Sharing the kinetic energy among the terms of the potential 2√r + 4r^(3/2) + r⁴

In the continuum in three dimensions, H = −∇² + V(r) (ħ = 1, mass ½), with V(r) = 2√r + 4r^(3/2) + r⁴. Bound the lowest level E for ℓ = 1, ℓ = 3 and ℓ = 5 by splitting H into three one-term problems. Errors, in brackets, are relative to the kinetic energy.

Bounds are rounded outwards (lower ones down, upper ones up), and the scaled levels ε are rounded down. Errors come from the printed numbers.

Give each term a share x of T = −∇². The lowest level of a sum is at least the sum of the lowest levels, which by scaling are 2^(4/5) x^(1/5) ε for 2√r, 4^(4/7) x^(3/7) ε for 4r^(3/2) and x^(2/3) ε for r⁴. Each ε is the level for coefficients of unit size. It depends on λ, where the centrifugal term is (λ² − ¼)/r². Validated node counts bound ε from below. The best shares make ⟨T⟩ equal in the pieces' own ground states. Next, λ²/r² can have its own shares y, so that a piece's kinetic part is proportional to x(−d²/dr² − 1/(4r²)) + yλ²/r², and its own λ is λ√(y/x). The best y make the pieces agree on ⟨1/r²⟩ too. Moments are uncertified, as is a piece's slack, which is its energy in the true state minus its lowest level. Errors are measured from the middle of the true level's interval.

For ℓ = 1, λ = 1.5, and the true level has 13.42448 < E < 13.42449, ⟨T⟩ ≈ 6.20 and ⟨1/r²⟩ ≈ 1.63. With ε = 2.30049, 4.25082 and 7.10844, equal shares give 3.215 + 5.862 + 3.417, or E ≥ 12.49 (15%), and ⟨T⟩ ≈ 1.93, 7.54 and 6.83. Shares 0.0778, 0.4712 and 0.451 give 2.4035 + 6.7991 + 4.1805, or E ≥ 13.383 (0.67%), with ⟨T⟩ ≈ 6.18, 6.18 and 6.18, and ⟨1/r²⟩ ≈ 1.79, 1.69 and 1.54. With both kinds of share:
term | x | y | own λ | ε | level | ⟨1/r²⟩ | share of slack
2√r | 0.056 | 0.0928 | 1.9310 | 2.46386 | 2.4103 | 1.63 | 20%
4r^(3/2) | 0.42 | 0.5042 | 1.6435 | 4.46402 | 6.7967 | 1.63 | 38%
r⁴ | 0.524 | 0.403 | 1.3155 | 6.46282 | 4.2006 | 1.63 | 42%
This sums to E ≥ 13.407 (0.28%), so y removes 58% of the error. The radial function r exp(−½(r/b)²) has ⟨H⟩ ≈ 2.5/b² + 2.419786√b + 7.67074b^(3/2) + 8.75b⁴. At b = 0.634 that is 6.21959 + 1.92673 + 3.87232 + 1.41373, so E ≤ 13.4324 (0.13%). The radial function r exp(−½(r/b)^2.1) has ⟨H⟩ ≈ 2.762372/b² + 2.36418√b + 7.1319b^(3/2) + 7.08103b⁴. At b = 0.667 that is 6.20913 + 1.93083 + 3.88503 + 1.40152, so E ≤ 13.4266 (0.034%).

For ℓ = 3, λ = 3.5, and the true level has 23.48970 < E < 23.48971, ⟨T⟩ ≈ 11.9 and ⟨1/r²⟩ ≈ 0.742. With ε = 2.95445, 7.10007 and 14.9234, equal shares give 4.13 + 9.79 + 7.17, or E ≥ 21.0 (21%), and ⟨T⟩ ≈ 2.48, 12.6 and 14.3. Shares 0.0469, 0.368 and 0.5851 give 2.7896 + 10.2148 + 10.4397, or E ≥ 23.444 (0.38%), with ⟨T⟩ ≈ 11.9, 11.9 and 11.9, and ⟨1/r²⟩ ≈ 0.791, 0.766 and 0.724. With both kinds of share:
term | x | y | own λ | ε | level | ⟨1/r²⟩
2√r | 0.029 | 0.0526 | 4.7137 | 3.26356 | 2.79895 | 0.743
4r^(3/2) | 0.29 | 0.391 | 4.0640 | 7.86663 | 10.21932 | 0.743
r⁴ | 0.681 | 0.5564 | 3.1636 | 13.5155 | 10.46157 | 0.743
This sums to E ≥ 23.4798 (0.083%), so y removes 78% of the error. The radial function r³ exp(−½(r/b)^2.2) has ⟨H⟩ ≈ 5.691701/b² + 2.69506√b + 10.1832856b^(3/2) + 15.2721b⁴. At b = 0.691 that is 11.92027 + 2.24031 + 5.84931 + 3.48186, so E ≤ 23.4918 (0.018%).

For ℓ = 5, λ = 5.5, and the true level has 34.22413 < E < 34.22414, ⟨T⟩ ≈ 18.3 and ⟨1/r²⟩ ≈ 0.503. With ε = 3.44244, 9.76623 and 23.9406, equal shares give 4.81 + 13.47 + 11.51, or E ≥ 29.7 (25%), and ⟨T⟩ ≈ 2.89, 17.3 and 23.0. Shares 0.0332, 0.303 and 0.6638 give 3.0333 + 12.9277 + 18.2177, or E ≥ 34.178 (0.25%), with ⟨T⟩ ≈ 18.3, 18.3 and 18.3, and ⟨1/r²⟩ ≈ 0.528, 0.516 and 0.496. With both kinds of share:
term | x | y | own λ | ε | level | ⟨1/r²⟩
2√r | 0.018 | 0.0362 | 7.7998 | 3.89908 | 3.03977 | 0.504
4r^(3/2) | 0.23 | 0.319 | 6.4773 | 11.0239 | 12.96655 | 0.503
r⁴ | 0.752 | 0.6448 | 5.0929 | 22.0222 | 18.21123 | 0.503
This sums to E ≥ 34.2175 (0.036%), so y removes 86% of the error. The radial function r⁵ exp(−½(r/b)^2.2) has ⟨H⟩ ≈ 8.47167/b² + 2.95004√b + 13.18907b^(3/2) + 28.42616b⁴. At b = 0.68 that is 18.32109 + 2.43267 + 7.39567 + 6.07790, so E ≤ 34.2274 (0.018%).